Grand potential of free fermions on a three-dimensional net with coordination 2 and 7 at T = 1/2

The infinite net has sites A, B and C in each cell (r₁,r₂,r₃). The bonds are A–A(1,0,0), A–A(0,0,1), A–B, A–C, A–C(−1,0,−1), B–C(0,−1,0), C–C(1,0,0), C–C(0,0,1) and their translates, where a bare letter means cell 0. Spinless fermions hop with the one-particle matrix h, whose elements are −1 on every bond, with site energies 0 on A, C and 2 on B measured from the chemical potential. With Boltzmann's constant 1, bound W = 1/3 − T ln 2 − Ω, where Ω is the grand potential per site.

Bounds are rounded outwards (lower ones down, upper ones up), and the gaps between them come from the printed numbers.

Over h's eigenvalues ε, Ω = ⟨ε⟩/2 − T⟨ln 2cosh(ε/2T)⟩. So W is the mean of g(x) = (1/2) ln cosh(√x) over the spectrum of x = h². As a sum of T ln(1 + x/ν²) over Matsubara frequencies ν, g has derivatives of alternating sign. The absolute entries of h map the site weights (2, 1, 2) to (13, 6, 13), at most 13/2 times as much, so x ≤ 169/4.

Summing the squares in a row of hᵏ gives the diagonal of h²ᵏ.
At A and C, h²: 7×1² = 7; h⁴: 7² + 2×4² + 2×3² + 7×2² + 11×1² = 138; h⁶: 2×23² + 4×20² + 12² + 4×9² + 2×7² + 4×6² + 2×4² + 10×3² + 18×2² + 12×1² = 3574.
At B, h²: 2² + 2×1² = 6; h⁴: 6² + 2×2² + 12×1² = 56; h⁶: 16² + 2×12² + 4×4² + 4×3² + 28×2² + 12×1² = 768; h⁸: 56² + 6×28² + 8×26² + 8×9² + 8×8² + 4×7² + 14×6² + 22×4² + 16×3² + 20×2² + 12×1² = 15696.

For k = 0, 1, …, the moments mₖ = ⟨xᵏ⟩ begin 1, 20/3, 332/3, 7916/3, 224068/3, 6899560/3, 222825140/3, 7425031592/3. The means of (169/4 − x)xᵏ begin 427/12, 171, 2037, 110383/3, 855771, 68681270/3.

A Gauss, Radau or Lobatto rule replaces the spectrum by a few weighted nodes with the same moments up to order K, fixing none, one or both ends of x's range as nodes. The others are the roots of a polynomial that is orthogonal under the weight which vanishes at those ends. The rule integrates a Hermite interpolant of g, whose remainder has one sign, so rules with a node at 0 give lower bounds and the others upper bounds.
K = 1: Lobatto gives (427/507) g(0) + (80/507) g(169/4), so W ≥ 0.458.
   Gauss gives g(20/3), so W ≤ 0.948.
K = 2: Radau gives (149/249) g(0) + (100/249) g(83/5), so W ≥ 0.679.
   Radau gives 0.950298 g(2052/427) + 0.04970 g(169/4) ≈ 0.7181 + 0.1443, so W ≤ 0.863.
K = 3: Lobatto gives 0.5024 g(0) + 0.4732 g(679/57) + 0.02438 g(169/4) ≈ 0 + 0.6528 + 0.0708, so W ≥ 0.723.
   Gauss, from the roots of 149x² − 4277x + 12024, gives 0.8433 g(3.159) + 0.1567 g(25.55) ≈ 0.469 + 0.342, so W ≤ 0.811.
K = 4: Radau, from the roots of 1503x² − 57914x + 366485, gives 0.4004 g(0) + 0.5163 g(7.981) + 0.08333 g(30.55) ≈ 0 + 0.551 + 0.201, so W ≥ 0.752.
   Radau, from the roots of 1556721x² − 34593769x + 77128632, gives 0.77614 g(2.5140) + 0.2104 g(19.71) + 0.01347 g(169/4) ≈ 0.3623 + 0.3941 + 0.0391, so W ≤ 0.796.
K = 5: Lobatto, from the roots of x² − 33.320x + 181.75, gives 0.3655 g(0) + 0.5223 g(6.872) + 0.10535 g(26.448) + 0.006897 g(169/4) ≈ 0 + 0.505 + 0.234 + 0.020, so W ≥ 0.759.
   Gauss, from the roots of 880342x³ − 41219397x² + 424140563x − 588919576, gives 0.6458 g(1.641) + 0.2953 g(12.46) + 0.05893 g(32.72) ≈ 0.214 + 0.419 + 0.148, so W ≤ 0.781.

Gaps are relative to the last row's midpoint, W ≈ 0.769, and some odd K are skipped.
K | W ≥ | W ≤ | gap/W
6 | 0.764 | 0.776 | 1.6%
7 | 0.7660 | 0.7722 | 0.81%
8 | 0.7676 | 0.7711 | 0.46%
10 | 0.7688 | 0.7700 | 0.16%
12 | 0.76920 | 0.76956 | 0.047%
14 | 0.76930 | 0.76943 | 0.017%
These rules and 14 exact moments took 0.4 s. The high-temperature series begins 5/3 − 83/18 + 3958/135 − 952289/3780 ≈ −225.6, with growing terms. At K = 8, knowing only x ≤ 169/2 gives W ≤ 0.7717, and having no ceiling W ≤ 0.7722, which multiply the gap by 1.2 and 1.3.

Now reverse the hopping's sign on the A–A(0,0,1) bonds.
At A, h²: 7×1² = 7; h⁴: 7² + 7×2² + 13×1² = 90; h⁶: 2×16² + 2×13² + 12² + 2×10² + 8×3² + 18×2² + 20×1² = 1358.
At B, h²: 2² + 2×1² = 6; h⁴: 6² + 2×2² + 12×1² = 56; h⁶: 16² + 2×12² + 2×3² + 26×2² + 14×1² = 680.
At C, h²: 7×1² = 7; h⁴: 7² + 2×3² + 7×2² + 11×1² = 106; h⁶: 2×18² + 2×16² + 2×13² + 12² + 2×6² + 2×4² + 10×3² + 16×2² + 18×1² = 1918.
The moments become 1, 20/3, 84, 3956/3, 70436/3, 454120, …, first differing at m₂. With the same K for both models, it takes K = 4 to prove that this lowers Ω, by W ≥ 0.800 against the old bound, W ≤ 0.796.